Jaynes–Cummings–Hubbard model on the triangular superlattice at filling 1/2

Each site of the infinite triangular superlattice (a triangular lattice with A on one of its three sublattices and B on the others) holds any number of photons a, and one two-level atom with lowering operator σ, so that n = a†a + σ†σ counts excitations. An A site (1/3 of all) has 6 AB bonds, and a B site has 3 AB bonds and 3 BB bonds.
H = −Σ_AB K_ij − 2 Σ_BB K_ij + Σ u_i, with K_ij = a_i†a_j + h.c. and u = −60(a†σ + σ†a), to which B sites add 4n.
Bound e, the lowest energy per site at mean density ⟨n⟩ = 1/2.

Bounds and percentage ranges are rounded outwards (lower ends down, upper ends up), and the tail's coefficients down. Gaps and other percentages come from the printed numbers.

Anderson's bound writes H as a sum of overlapping cluster Hamiltonians h, each at least its lowest level. A chemical potential handles the density: replacing u by v = u + 60.7n shifts e by 30.35. Each h conserves N = Σ n, so small N can be diagonalized (levels at or near the minimum are rounded down, to certified floors). For the tail of large N, h is bounded by a sum of one-site floors, since ±K_ij ≤ n_i + n_j, and a tangent to the lower polariton, −60√n, gives u ≥ −67/2 − (1800/67)n before the shift on B.
An AB bond, from A to B, has h = −K₁₂ + (1/6)v₁ + (1/9)v₂. For N = 0…2 the lowest levels are 0, −0.2366, 0.348. For whole n the floor is 4.639n − 67/12 ≥ 3.2n − 67/12 on A and 3.2038n − 67/18 ≥ 3.2n − 67/18 on B, so h ≥ 3.2N − 335/36, which is at least 0.2944 from N = 3 on.
A BB bond has h = −2K₁₂ + (2/9)(v₁ + v₂). For N = 0…2 the lowest levels are 0, 0.007, 1.387. For whole n the floor is 6.4076n − 67/9 ≥ 5n − 67/9 on each end, so h ≥ 5N − 134/9, which is at least 0.1111 from N = 3 on.
So e ≥ −30.35 + 2 × (−0.2366) + 0 ≥ −30.824.

For the star of bonds around an A site, let h be 0.3u + 17.6n at the centre, plus the mean of 0.24u + 14n − 1.8K over its 6 AB neighbours. For N = 0…5 the lowest levels are 0, −0.616, −0.6626, −0.649, −0.588, −0.482, and none is below −0.324 from there to N = 16. For whole n the floor is 7.7402n − 10.05 ≥ 1.08n − 10.05 on the centre and 1.1187n − 1.34 ≥ 1.08n − 1.34 on each of 6 tips, so h ≥ 1.08N − 18.09, which is at least 0.27 from N = 17 on.
For the star of bonds around a B site, let h be 0.58u + 33.7n at the centre, plus the mean of 0.35u + 20.5n − 2.1K over its 3 AB neighbours, plus the mean of 0.3u + 17.9n − 3K over its 3 BB neighbours. For N = 0…7 the lowest levels are 0, −0.582, −0.924, −1.11, −1.1136, −0.897, −0.437, 0.662, and none is below 3.630 from there to N = 15. For whole n the floor is 15.337n − 19.43 ≥ 2.55n − 19.43 on the centre, 2.999n − 469/120 ≥ 2.55n − 469/120 on each of 3 tips and 2.68n − 3.35 ≥ 2.55n − 3.35 on each of 3 tips, so h ≥ 2.55N − 41.205, which is at least −0.405 from N = 16 on.
The stars add up to H with u replaced by u + 58.6n, so e ≥ −29.3 + 1/3 × (−0.6626) + 2/3 × (−1.1136) ≥ −30.264.

Trial states bound e from above. The best Gutzwiller product of one-site states that was found has probabilities P(0), P(1), … ≈ 0.215, 0.780, 0.005, <0.001, … with |⟨a⟩| = 0.37 and |⟨σ⟩| = 0.32 on A, and 0.649, 0.347, 0.004, <0.001, … with |⟨a⟩| = 0.39 and |⟨σ⟩| = 0.34 on B. From its unrounded amplitudes, on-site energy −28.879 and hopping −1.182 give e ≤ −30.061. Products of clusters of 2 and 1 sites, holding 1/3 of the BB bonds, give −30.068. Those of 3 sites, holding 1/3 of the AB bonds and 1/3 of the BB bonds, give −30.080. Those of 4 sites, holding 5/12 of the AB bonds and 5/12 of the BB bonds, give −30.086.

In the table, a cluster's bonds first have equal weights within a class, each with its share of its ends. Then each u, n and bond gets its own weight. The chemical potential is optimized for every entry. Sectors up to the listed N are certified one by one, on symmetric states, which hold the lowest level by Perron–Frobenius. A star's rim is the bonds among its tips. An asterisk means that the tail's floor is reached, so a higher N could do better. Gaps from the reweighted bounds to −30.086 are relative to T = 1.20, the size of the hopping energy in the cluster product.
clusters | sites | N ≤ | states in the largest sector | e ≥ (equal) | e ≥ (reweighted) | gap | seconds
bonds | 2, 2 | 18 | 72 | −30.817 | −30.737 | 54% | 0.2
pairs of adjacent bonds of one class | 3, 3, 3 | 6 | 79 | −30.540 | −30.461 | 31% | 0.5
triangles | 3 | 5 | 56 | −30.392 | −30.392 | 26% | 0.03
two triangles on one bond | 4, 4 | 8 | 769 | −30.393 | −30.356 | 23% | 1
stars | 7, 7 | 15 | 104292 | −34.233* | −30.251 | 14% | 57
stars with their rims | 7, 7 | 12 | 103178 | −30.268 | −30.248* | 14% | 58

For the stars with their rims, leaving the weights of n, of u or of the bonds unoptimized gives −30.261, −30.261 or −30.266. With all weights free, also making equivalent sites agree on every P(n) up to n = 4 adds nothing visible. Thus −30.248 ≤ e ≤ −30.086, and the Gutzwiller bound is too high by 2.0% to 16% of T.

With the hopping scaled by s, using reweighted two triangles on one bond:
s | e ≥ | Gutzwiller e ≤
1/4 | −29.488 | −29.442
1/2 | −29.706 | −29.591
3/4 | −29.998 | −29.794
5/4 | −30.763 | −30.382
3/2 | −31.210 | −30.750
2 | −32.196 | −31.602
As e is concave in s, the true hopping energy at s = 1 is at least (−32.196 + 30.086)/1 = −2.11 and at most (−30.086 + 29.488)/0.75 < −0.797.